Quantum bond vibrations in a C₂₈H₁₆²⁻ skeleton with seven six-membered rings

In a Su–Schrieffer–Heeger model without Coulomb terms, 30 π electrons in all, each of spin ½, move on 28 carbon atoms, bonded along 1–2–3–4–5–6–7–8–9–10–11–12–7, 1–13–9, 3–8, 5–17–16–15–14–6, 14–21–20–19–18–15, 18–28–27–26–25–19, 20–22–23–24–25. The one-electron matrix h has −t on each of the 34 bonds, and each t is the coordinate of its own untruncated oscillator, with the potential (t − 1)²/κ and the quantum ω. In units of an unstrained bond's hopping, κ = 0.6 and ω = 0.1. Enclose the ground energy E, counted from the free oscillators' zero-point energy.

Bounds are rounded outwards (lower ones down, upper ones up), and both terms of a bond's energy are rounded so as to lower it. The tables' gaps come from the printed numbers.

At t = 1, det(x + h) = x²(x − 1)²(x + 1)²(x²² − 32x²⁰ + 444x¹⁸ − 3519x¹⁶ + 17665x¹⁴ − 58831x¹² + 132255x¹⁰ − 200004x⁸ + 198605x⁶ − 122785x⁴ + 42334x² − 6142). The occupied Hückel levels are −2.603, −2.435, −2.101, −1.780, −1.761, −1.664, −1.395, −1.206, −1.096, −1.000, −1.000, −0.852, −0.718, 0, 0, which give −39.222. A Lewis structure that doubles 1–13, 3–8, 5–17, 6–7, 9–10, 11–12, 14–21, 15–16, 18–28, 19–25, 20–22, 23–24, 26–27, at t = 1.6, gives E ≤ −13·2.6 = −33.8.

At any geometry the electrons' energy is at least −tr|X| + 2μ, with X = h − μ, and tr|X| ≤ tr(A + XA⁻¹X)/2 for every matrix A > 0. That is quadratic in the t's, so H lies above a set of softened harmonic oscillators. For μ = 0 and a diagonal A, each atom adds −A/2. A bond gains −ct², with c the mean of 1/A on its two atoms, and its ground energy is −c/(1 − κc) + (ω/2)(√(1 − κc) − 1).
A = 2.2, as in McClelland's bound, gives E ≥ −28·1.1 − 34(0.625 + 0.0074) = −52.3016. Better, take A = 2 on the 16 atoms with two bonds and 2.4 on the twelve atoms with three bonds:
nine bonds of type 2–2: c = 1/2, 1 − κc = 7/10, energy −0.7143 − 0.0082
14 bonds of type 2–3: c = 11/24, 1 − κc = 29/40, energy −0.6322 − 0.0075
eleven bonds of type 3–3: c = 5/12, 1 − κc = 3/4, energy −0.5556 − 0.0067
So E ≥ −(16·2 + 12·2.4)/2 − 9·0.7225 − 14·0.6397 − 11·0.5623 = −52.0436.

From above, relaxing the bonds to t = 1 + κp, with p the bond order, moves the levels to −3.45, −3.25, −2.82, −2.43, −2.39, −2.25, −1.91, −1.63, −1.47, −1.37, −1.37, −1.15, −1.01, 0, 0, at an elastic cost of 6.889. From the unrounded levels, that determinant gives E ≤ −46.105, and mixing in states with one phonon and one electron–hole pair gives E ≤ −46.210 (70 ms). The unrounded levels' HOMO–LUMO gap goes from 0.718 to 1.008. The tables give upper minus lower bound relative to the upper bound's gain over Hückel, here 6.988. The choice A = |X|, with μ at the Fermi level, makes the inequality exact at one geometry. At the relaxed one its diagonal is 1.88, 1.75, 2.16, 1.68, 2.15, 2.02, 2.12, 2.08, 2.16, 1.76, 1.88, 1.77, 1.75, 2.13, 2.07, 1.82, 1.78, 2.11, 2.08, 2.15, 1.69, 1.76, 1.88, 1.76, 2.16, 1.77, 1.88, 1.78. The first two rows are worked above, and each later bound is a separate certificate with a full matrix A.
A | E ≥ | gap
a number | −52.3016 | 87%
by number of bonds | −52.0436 | 83%
|X| with every t ≈ 1.35 | −46.600 | 5.6%
|X| at the relaxed geometry | −46.535 | 4.7%
optimized (0.2 s) | −46.525 | 4.5%

At the relaxed geometry the comparison potential touches the true one and is convex, so for classical nuclei that geometry is the global minimum (to 10⁻⁶ in energy). The optimized A leaves frequencies of 0.65 to 0.86 times ω. Against the determinant it loses 0.420, 2.0% of that in the potential's minimum and 98.0% in zero-point energy, while the phonon admixture gains 0.105. Uncertified:
bonds | Hückel p | relaxed t | mean t in the lower bound
1–2, 1–13, 22–23 | 0.67 | 1.40 | 1.40
2–3, 9–10, 25–26 | 0.55 | 1.33 | 1.33
3–4 | 0.57 | 1.35 | 1.34
3–8 | 0.51 | 1.30 | 1.30
4–5, 7–12 | 0.58 | 1.35 | 1.35
5–6 | 0.53 | 1.33 | 1.32
5–17 | 0.52 | 1.29 | 1.29
6–7 | 0.48 | 1.29 | 1.28
6–14 | 0.49 | 1.29 | 1.29
7–8 | 0.54 | 1.32 | 1.32
8–9, 19–25 | 0.53 | 1.32 | 1.32
9–13, 24–25 | 0.55 | 1.33 | 1.32
10–11, 26–27 | 0.68 | 1.41 | 1.41
11–12 | 0.66 | 1.39 | 1.39
14–15 | 0.52 | 1.32 | 1.31
14–21 | 0.59 | 1.36 | 1.36
15–16, 20–22 | 0.56 | 1.33 | 1.33
15–18 | 0.47 | 1.27 | 1.27
16–17 | 0.73 | 1.45 | 1.44
18–19 | 0.54 | 1.33 | 1.32
18–28 | 0.59 | 1.36 | 1.35
19–20 | 0.50 | 1.30 | 1.30
20–21 | 0.57 | 1.34 | 1.34
23–24 | 0.67 | 1.41 | 1.40
27–28 | 0.65 | 1.39 | 1.39

one change | range of relaxed t | E ≥, relaxed A | E ≥, optimized A | E ≤ | gap
ω = 0.03 | as above | −46.235 | −46.234 | −46.138 | 1.4%
ω = 0.3 | as above | −47.393 | −47.317 | −46.382 | 13%
ω = 0.5 | as above | −48.250 | −48.066 | −46.523 | 21%
ω = 1 | as above | −50.394 | −49.810 | −46.797 | 40%
κ = 0.1 | 1.05 to 1.07 | −40.450 | −40.450 | −40.391 | 5.0%
κ = 0.2 | 1.09 to 1.15 | −41.674 | −41.672 | −41.558 | 4.9%
κ = 0.3 | 1.14 to 1.22 | −42.893 | −42.890 | −42.723 | 4.8%
κ = 1.2 | 1.54 to 1.93 | −53.793 | −53.750 | −53.165 | 4.2%
κ = 1.5 | 1.66 to 2.19 | unstable | −57.361 | −56.638 | 4.2%